A moment bootstrap for the Hubbard model on the orthogonal-dimer chain at n = 3/8

Spin-½ electrons move on an infinite one-dimensional lattice with sites A, B, C and D in each cell. Each cell's bonds, with the far end's cell offset in brackets, are of three types:
  α (sides): A–B, A–C, B–D, C–D, with t = 1
  β (dimers): B–C, with t = 0.5
  γ (dimers): D–A(1), with t = 0.5
Each site has three bonds.

  H = −Σ_bonds t T_ij + Σ_sites U d_i,

with T_ij = Σ_σ (c†_iσ c_jσ + h.c.), n_i = n_i↑ + n_i↓ and d_i = n_i↑ n_i↓. Here U = 4. There are n = 3/8 electrons per site, or 3/2 per cell, and e is the ground-state energy per site. Which families of operators raise the lower bound on e most?

Bounds on e are rounded outwards (lower ones down, upper ones up), and a tiny safety margin can shift even round values. Gaps and percentages come from the rounded bounds.

For any operators O_a, the matrix ⟨O_a† O_b⟩ is positive semidefinite. The expectation values (moments) of a ground state averaged over the symmetries of H obey this. So the least energy of all symmetric moments that do, and that have the given density, is a lower bound, which a sum of squares certifies. Sites are named by position, so B1 is site B of cell 1. The equations of motion
  [c↑(A1), H] = −0.5 c↑(D0) + 4 n↓(A1) c↑(A1) − [c↑(B1) + c↑(C1)],
  [c↑(B0), H] = −[c↑(A0) + c↑(D0)] + 4 n↓(B0) c↑(B0) − 0.5 c↑(C0)
suggest which O to try.

Positive density matrices on single bonds, kept throughout, give e ≥ −0.93751. At that optimum the amplitudes g = ⟨c†_i↑ c_j↑⟩ around site A have Σg² = 3 × 0.1875² ≈ 0.105, within Pauli's limit ⟨n↑⟩(1 − ⟨n↑⟩) = 0.1875 × 0.8125 ≈ 0.152. Operators are taken from windows: those of radius 0 to 5, counted in bonds, around the site A0 hold 1, 4, 7, 9, 12 and 15 sites. Taking as O every c_i and c†_i in the largest window gives −0.89091. That optimum has Σg² = 2 × 0.184² + 0.110² ≈ 0.080. The site is empty, spin up, spin down or doubly occupied with probabilities 0.644, 0.178, 0.178 and 0, for which Cauchy–Schwarz allows 0.178(√0.644 + √0)² ≈ 0.115. Adding b_iσ = (2n_i,−σ − 1)c_iσ gives −0.87098. With windows of radius 0, 1, 2, 3 and 5 this bound is −0.93751, −0.93751, −0.87849, −0.87261 and −0.87098.

Upper bounds come from trial states. Uncorrelated sites, filled at random so as to minimize just the on-site terms, have energy 0. A Hartree–Fock state (local spins up to 0.08, a net spin of 0.06 per site) gives e ≤ −0.75380. Matrix-product states of bond dimension 16, 40 and 100 give e ≤ −0.80127, −0.80241 and −0.80259. A gap is the distance from a lower bound to −0.80259, relative to the energy 0.80259 gained over the uncorrelated sites.

Each round now tries every remaining family and keeps the best. One-site operators fill the window of radius 2, and the others that of radius 1, which has 4 bonds. Here a pair i, j is a bond; a triple i, j, k is any three connected sites; l is two bonds from i; ñ_i = n_i − 1; S is the spin. Adjoints and all spin components are included. The 3-site ρ is the density matrix of the sites A0 B0 C0, A0 B0 D0 and B0 D0 A1. A ground state also has ⟨[H, O]⟩ = 0, which is tried for number-conserving O of low degree whose equation needs no new moments. Each entry is the rise of the rounded lower bound, in percent of the distance 0.06839 from −0.87098 to the upper bound, and 0 stands for anything under 0.05.
family | new moments at first | round 1 | round 2 | round 3 | round 4 | round 5 | round 6
{n_i, n_i², S_i, c†_i c_j} | 64 | 48.4 | 2.0 | 3.8 | kept | kept | kept
{c_i c_i, c_i c_j} | 23 | 24.0 | 0 | 0.4 | 0.1 | 0 | 0
ñ_i c_j | 96 | 57.4 | 1.6 | 3.8 | 2.1 | 1.3 | 0.5
S_i c_j | 99 | 62.6 | kept | kept | kept | kept | kept
c†_i c_j c_j | 98 | 1.0 | 1.8 | 2.6 | 1.4 | 0.8 | 0.3
ñ_i ñ_j | 5 | 0 | 0 | 0 | 0.5 | 0.4 | 0
{c†_i b_j, b†_i b_j} | 59 | 30.9 | 0 | 0.3 | 5.4 | kept | kept
S_i b_j | 99 | 51.4 | 1.8 | 1.6 | 0.7 | 0.4 | 0.1
ñ_i b_j | 96 | 50.7 | 1.0 | 2.6 | 1.4 | 0.9 | 0.3
c†_i c_j c_k | 269 | 48.2 | 2.3 | kept | kept | kept | kept
ñ_i c_l | 58 | 0 | 0 | 1.4 | 0.5 | 0.3 | 0.2
S_i c_l | 58 | 0 | 1.3 | 1.4 | 0.8 | 0.4 | 0.2
3-site ρ | 163 | 32.2 | 2.1 | 2.6 | 2.3 | 1.8 | kept
⟨[H, O]⟩ = 0 | 0 | 0.1 | 1.0 | 1.2 | 0.7 | 0.3 | 0.7
Once {n_i, n_i², S_i, c†_i c_j} is in, the gain from {c†_i b_j, b†_i b_j} grows from 0.3% to 5.4%. Once c†_i c_j c_k is in, the gain from ñ_i c_j grows from 1.6% to 3.8%. Most of what ñ_i c_j offered in round 1 is also supplied by S_i c_j. Most of what ñ_i b_j offered in round 1 is also supplied by S_i c_j.

In the ladder each row adds to those above it. The last columns are some uncertified means at one optimum. Sums and limits use their unrounded values.
added | moments | largest matrix | seconds for this solve alone | lower bound | gap | d_i on B and C | T_ij on α | T_ij on γ | S_i·S_j on β | S_i·S_j on γ | Σg² | its Cauchy–Schwarz limit
bonds only | 30 | 4 | <0.1 | −0.93751 | 17% | 0.000 | 0.750 | 0.750 | 0.000 | 0.000 | 0.105 | 0.117
c_i | 50 | 15 | <0.1 | −0.89091 | 11% | 0.000 | 0.737 | 0.441 | 0.000 | −0.019 | 0.080 | 0.115
b_i | 99 | 30 | <0.1 | −0.87098 | 8.5% | 0.0004 | 0.736 | 0.291 | −0.001 | −0.131 | 0.073 | 0.120
S_i c_j | 198 | 38 | 0.1 | −0.82816 | 3.2% | 0.008 | 0.719 | 0.391 | −0.043 | −0.023 | 0.074 | 0.138
c†_i c_j c_k | 472 | 56 | 0.5 | −0.82659 | 3.0% | 0.009 | 0.718 | 0.389 | −0.045 | −0.017 | 0.074 | 0.138
{n_i, n_i², S_i, c†_i c_j} | 512 | 56 | 0.5 | −0.82397 | 2.7% | 0.010 | 0.715 | 0.415 | −0.050 | −0.021 | 0.075 | 0.138
{c†_i b_j, b†_i b_j} | 613 | 56 | 0.5 | −0.82027 | 2.2% | 0.011 | 0.713 | 0.438 | −0.053 | −0.021 | 0.076 | 0.140
3-site ρ | 668 | 56 | 0.8 | −0.81907 | 2.1% | 0.011 | 0.714 | 0.433 | −0.054 | −0.021 | 0.075 | 0.140
⟨[H, O]⟩ = 0 | 668 | 56 | 0.8 | −0.81862 | 2.0% | 0.012 | 0.714 | 0.435 | −0.055 | −0.023 | 0.076 | 0.140
all the others at once | 1111 | 96 | 3 | −0.81718 | 1.8% | 0.012 | 0.714 | 0.422 | −0.056 | −0.023 | 0.075 | 0.140

From the bound −0.81862 after round 6, leaving out c_i costs 0.02864; {n_i, n_i², S_i, c†_i c_j} costs 0.00541; b_i costs 0.00421; {c†_i b_j, b†_i b_j} costs 0.00327; 3-site ρ costs 0.00146; c†_i c_j c_k costs 0.00095; S_i c_j costs 0.00067; ⟨[H, O]⟩ = 0 costs 0.00045.

The gap 0.01459 of the best bound splits among the terms of H by the difference of their uncertified means:
term | coefficient per site | mean in the bound | in the best trial state | part of the gap
d_i on A and D | 2 | 0.00997 | 0.01094 | 0.00194
d_i on B and C | 2 | 0.01185 | 0.01397 | 0.00424
T_ij on α bonds | −1 | 0.71417 | 0.71140 | 0.00277
T_ij on β bonds | −0.125 | 0.75134 | 0.74761 | 0.00047
T_ij on γ bonds | −0.125 | 0.42170 | 0.38053 | 0.00515
These approximate parts add up to 0.01457.

Result: −0.81718 ≤ e ≤ −0.80259, a gap of 1.8%. The best mean-field energy found, −0.75380, is too high by 0.04879 to 0.06338.